Local energies of the spin-1 XYZ chain with a field along z

Each site n ∈ ℤ has a spin Sₙ of length 1 (ħ = 1), and

H = Σₙ [−SˣₙSˣₙ₊₁ − 0.5 SʸₙSʸₙ₊₁ − 2 (SᶻₙSᶻₙ₊₁ + Sᶻₙ)].

Bound the ground-state energy per site, e, by Barta's inequality with Jastrow functions.

Bounds are rounded outwards (lower ones down, upper ones and ⟨H⟩ up), but a fraction's decimal after ≈ is rounded to the nearest. Gaps come from the printed bounds.

No off-diagonal element in the z basis is positive. The ground state is then nonnegative, so for any ψ > 0, e is an average of the local energy Hψ/ψ per site over configurations, and at least its minimum. For spins of length s and z component m, put ψ = φ Π √binomial(2s, s + m). A step from m to m ± 1 then contributes s ∓ m in place of a square root. In patterns, +, 0 and − are m = 1, 0 and −1.

For φ = 1 the local energy is −4.5 on the repeated pattern +, −1 on 0, −0.5 on −, −2 on +0, −17/6 on ++0 and −3.25 on +++0, and a search of all patterns finds nothing lower than −4.5.

For φ = Πₙ u^(Sᶻₙ) v^((Sᶻₙ)²), lowering Sᶻₙ and lowering Sᶻₙ₊₁ multiplies φ by u⁻² v^(−2Sᶻₙ − 2Sᶻₙ₊₁ + 2); lowering Sᶻₙ and raising Sᶻₙ₊₁, by v^(−2Sᶻₙ + 2Sᶻₙ₊₁ + 2) (with the values before the move).

pattern | local energy | at u = 2, v = 3/2
+ | −4 − 0.5u⁻²v⁻² | −4.0556
0 | −0.125(u⁻²v² + u²v²) − 0.75v² | −2.8828
− | −0.5u²v⁻² | −0.8889
+0 | −1.75 − 0.25u⁻² | −1.8125
+++0 | −2.875 − 0.25u⁻²v⁻² − 0.125u⁻² | −2.9340

Each piece of the local energy depends on at most two consecutive spins, so a configuration is a path through overlapping words, and the lowest is a cycle. The table shows a few, including the lowest from a search of them all, the pattern +, so e ≥ −73/18 ≈ −4.0556. In units of 1/1152, the pieces that depend on a word's last spin and on none later add up to −4672 on ++, −936 on +0, 3840 on +−, −3240 on 0+, −3321 on 00, 288 on 0−, −768 on −+, −2016 on −0, −1024 on −−. Each is at least −4672.

For φ = Πₙ u^(Sᶻₙ) v^((Sᶻₙ)²) w^(SᶻₙSᶻₙ₊₁), lowering Sᶻₙ and lowering Sᶻₙ₊₁ multiplies φ by u⁻² v^(−2Sᶻₙ − 2Sᶻₙ₊₁ + 2) w^(−Sᶻₙ₋₁ − Sᶻₙ − Sᶻₙ₊₁ − Sᶻₙ₊₂ + 1); lowering Sᶻₙ and raising Sᶻₙ₊₁, by v^(−2Sᶻₙ + 2Sᶻₙ₊₁ + 2) w^(−Sᶻₙ₋₁ + Sᶻₙ − Sᶻₙ₊₁ + Sᶻₙ₊₂ − 1).

pattern | local energy | at u = 3, v = 5/4, w = 3/2
+ | −4 − 0.5u⁻²v⁻²w⁻³ | −4.01053
0 | −0.125(u⁻²v²w + u²v²w) − 0.75v²w⁻¹ | −3.4505
− | −0.5u²v⁻²w⁻³ | −0.8533
+0 | −1 − 0.25u⁻²w⁻¹ − 0.75w | −2.1435
+− | 2 − 1.5v⁻²w³ | −1.2400
+00 | −7/6 − (1/6)u⁻² − (1/24)(u⁻²v²w⁻¹ + u²v²w³) − 0.25v²w⁻¹ | −3.4280
++00 | −1.5 − 0.125(u⁻²v⁻²w⁻¹ + u⁻²w⁻¹) − 0.03125(u⁻²v²w⁻¹ + u²v²w³) − 0.375w⁻¹ − 0.1875v²w⁻¹ | −3.4473
+0−+−0 | 5/12 − (1/12)(u⁻²w + u²w²) − 0.5v⁻²w² − 0.25w⁻¹ | −2.1714

With words of four spins, the search finds no cycle below the pattern +, so e ≥ −4.0106.

For φ = Πₙ u^(Sᶻₙ) v^(SᶻₙSᶻₙ₊₁) w^(SᶻₙSᶻₙ₊₂), lowering Sᶻₙ and lowering Sᶻₙ₊₁ multiplies φ by u⁻² v^(−Sᶻₙ₋₁ − Sᶻₙ − Sᶻₙ₊₁ − Sᶻₙ₊₂ + 1) w^(−Sᶻₙ₋₂ − Sᶻₙ₋₁ − Sᶻₙ₊₂ − Sᶻₙ₊₃); lowering Sᶻₙ and raising Sᶻₙ₊₁, by v^(−Sᶻₙ₋₁ + Sᶻₙ − Sᶻₙ₊₁ + Sᶻₙ₊₂ − 1) w^(−Sᶻₙ₋₂ + Sᶻₙ₋₁ − Sᶻₙ₊₂ + Sᶻₙ₊₃).

pattern | local energy | at u = 10/3, v = 5/3, w = 16/15
+ | −4 − 0.5u⁻²v⁻³w⁻⁴ | −4.00751
0 | −0.125(u⁻²v + u²v) − 0.75v⁻¹ | −2.7836
− | −0.5u²v⁻³w⁻⁴ | −0.9270
+0 | −1 − 0.25u⁻²v⁻¹w⁻² − 0.75vw⁻² | −2.1105
+− | 2 − 1.5v³w⁻⁴ | −3.3644
+00 | −2/3 − (1/24)(u⁻²v⁻¹w⁻² + u²v³w²) − (1/6)u⁻²w⁻¹ − 0.25v⁻¹ − 0.5w | −3.8047
++00 | −1.5 − 0.03125(u⁻²v⁻¹w⁻⁴ + u²v³w⁴) − 0.125(u⁻²v⁻¹w⁻² + u⁻²v⁻¹) − 0.1875v⁻¹ − 0.375v⁻¹w² | −3.9635

With words of six spins, the search finds no cycle below the pattern +, so e ≥ −4.0076.

A matrix-product state of bond dimension 8 gives e ≤ −4.006497. Each row below optimizes one factor for every product of z components of its type. The factors printed above were simplified, so a row of the same type can do better. A gap is the distance to −4.006497 as a fraction of |e| ≈ 4.006497.

products | factors | e ≥ | gap | some lowest patterns | ⟨H⟩ in ψ | time
one site | 2 | −4.023 | 0.41% | +, 0, − | −3.634 | 0.01 s
pairs, distance ≤ 1 | 3 | −4.0079 | 0.035% | +, +−, +00 | −3.925 | 0.01 s
pairs, distance ≤ 2 | 4 | −4.00731 | 0.020% | +, +−, +00 | −3.933 | 0.01 s
pairs, distance ≤ 3 | 5 | −4.00722 | 0.018% | +, +−, ++00 | −3.946 | 0.09 s
pairs, distance ≤ 4 | 6 | −4.00721 | 0.018% | +, +−, ++00 | not computed | 0.6 s
degree ≤ 4, distance ≤ 2 | 14 | −4.00671 | 0.0053% | +, 0, +0 | −3.978 | 0.2 s
degree ≤ 4, distance ≤ 3 | 27 | −4.006558 | 0.0015% | +, +0, +++− | −3.994 | 1 s

So local energies and that state give −4.006558 ≤ e ≤ −4.006497. The lower bound comes from the optimized factors of the row “degree ≤ 4, distance ≤ 3”, by a separate certificate that is not printed. For comparison, locally translation-invariant density matrices on four spins give e ≥ −4.00664 (0.08 s), a gap of 0.000143, which is 2.3 times wider than the 0.000061 of local energies.